Anharmonic zero-point energy of FHgBr

In dimensionless normal coordinates q ∈ ℝ⁴, without rotational and Coriolis terms, model FHgBr by H = Σωᵢ(pᵢ² + qᵢ²)/2 + V₃ + V₄ + 0.04Σqᵢ⁶, with pᵢ = −i∂ᵢ. In cm⁻¹, ω₁ = 576 (Hg–F stretch), ω₂ = 254 (Hg–Br stretch), ω₃ = 116 (bend) and ω₄ = 116 (bend), and

V₃ = −29q₁³ − 7.4q₁²q₂ + 29(q₁q₃² + q₁q₄²) − 8.6q₂³,
V₄ = 1.9q₁⁴ + 0.17q₁²q₂² − 6(q₁²q₃² + q₁²q₄²) + 0.41q₂⁴ − 0.25(q₂²q₃² + q₂²q₄²) + 0.98(q₃⁴ + q₄⁴) + 2q₃²q₄².

These are the leading terms, rounded, of a fit to B3LYP/def2-TZVPP gradients, and the sextic wall is added by hand. Bound the lowest eigenvalue E. All claims are about this model, not about experiment.

Bounds, including any figure marked "at least", are rounded outwards (lower ones down, upper ones up), and the threshold for t is rounded up. Widths and percentages come from the printed numbers.

The wall is needed. Without it, the potential along q = t(1, 0, 1, 0) is 346t² − 3.12t⁴, negative beyond t = 10.6, so a wave packet moved out there has arbitrarily low energy.

The harmonic ground state has energy 531, plus ¾(1.9 + 0.41 + 1.96) + ¼(0.17 − 12 − 0.5 + 2) = 0.62 from V₄ and 0.3 from the wall. So E ≤ 531.92. At second order, V₃'s mean slopes lower this by 14.5²/1152 + 16.6²/508 = 0.72495, and its three-quantum states by 0.96797 (0.36502 from q₁³). The result, 530.22708, is no bound.

For polynomials Wᵢ(q), ‖(∂ᵢ + Wᵢ)ψ‖² ≥ 0 says that pᵢ² ≥ ∂ᵢWᵢ − Wᵢ². So E ≥ L if the potential plus Σωᵢ(∂ᵢWᵢ − Wᵢ²)/2 − L is a sum of squares. A semidefinite program finds W and Gram matrices of sizes 16, 8, 8 and 3, which are then made exact and checked. The slack is the distance from L to the best upper bound, 530.219, relative to the 1.70 by which the harmonic state lies above that.

terms in Wᵢ | coefficients | L | slack | time
linear | 8 | 363.4 | 9810% | 200 ms
linear, and qᵢ², qᵢ³ | 14 | 484.0 | 2720% | 100 ms
any quadratic (without qᵢ³) | 22 | 477.2 | 3120% | 100 ms
cubic in qᵢ and one other mode | 42 | 530.00 | 13% | 200 ms
any cubic | 48 | 530.02 | 12% | 200 ms

Ritz's method gives E ≤ 531.19 with up to 2 quanta (15 states), 530.222 with up to 4 quanta (70 states) and 530.219 with up to 6 quanta (210 states). Up to 14 quanta change none of these digits.

The last certificate's largest terms are

W₁ ≈ 0.9975q₁ − 0.0502q₁² + 0.0333q₃² + 0.0333q₄² − 0.0333
W₂ ≈ 1.0012q₂ − 0.0463 − 0.0337q₂² − 0.006q₁² + 0.0016q₁q₃²
W₃ ≈ 1.0017q₃ + 0.0846q₁q₃ − 0.0187q₁²q₃ + 0.0065q₃³ + 0.0054q₃q₄²
W₄ ≈ 1.0017q₄ + 0.0846q₁q₄ − 0.0187q₁²q₄ + 0.0065q₄³ + 0.0054q₃²q₄

To first order, −29q₁³ calls for 3·(−29)/1728 = −0.050 as the coefficient of q₁² in W₁; the optimum has −0.050. The dual program is a relaxation: it minimizes the energy over moments of q that obey just these inequalities. The next table gives the fall in L when one Wᵢ alone is kept linear, and uncertified moments for linear W / cubic W / the best Ritz state.

mode | loss | ⟨q⟩ | ⟨q²⟩ | ⟨q⁴⟩
1 (576) | 71 | −0.078 / 0.026 / 0.025 | 0.783 / 0.508 / 0.507 | 22.84 / 0.76 / 0.77
2 (254) | 9.4 | 0.047 / 0.065 / 0.065 | 0.563 / 0.506 / 0.506 | 6.85 / 0.77 / 0.77
3 (116) | 0.26 | 0 | 0.917 / 0.498 / 0.497 | 33.10 / 0.77 / 0.74
4 (116) | 0.26 | 0 | 0.917 / 0.498 / 0.497 | 33.10 / 0.77 / 0.74

Of the first row's slack, the second row (one-mode terms) removes 72%, and the fourth (those and pairs of modes) 99.87%. For this model of FHgBr, 530.02 ≤ E ≤ 530.219, a width of 0.038% of E. The harmonic value 531 is too high by at least 0.78, and the second-order one is too high by at least 0.0080. With the wall raised from 0.04, the same methods give [530.41, 530.82] (width 0.41) at 0.12 and [531.6, 532.9] (width 1.3) at 0.4.

Gaps and ratios use the printed bounds unless stated. Intermediate decimals and uncertified values are each rounded from full precision. The final lower bound is the row 'any cubic', and needs its whole certificate, not just the terms printed.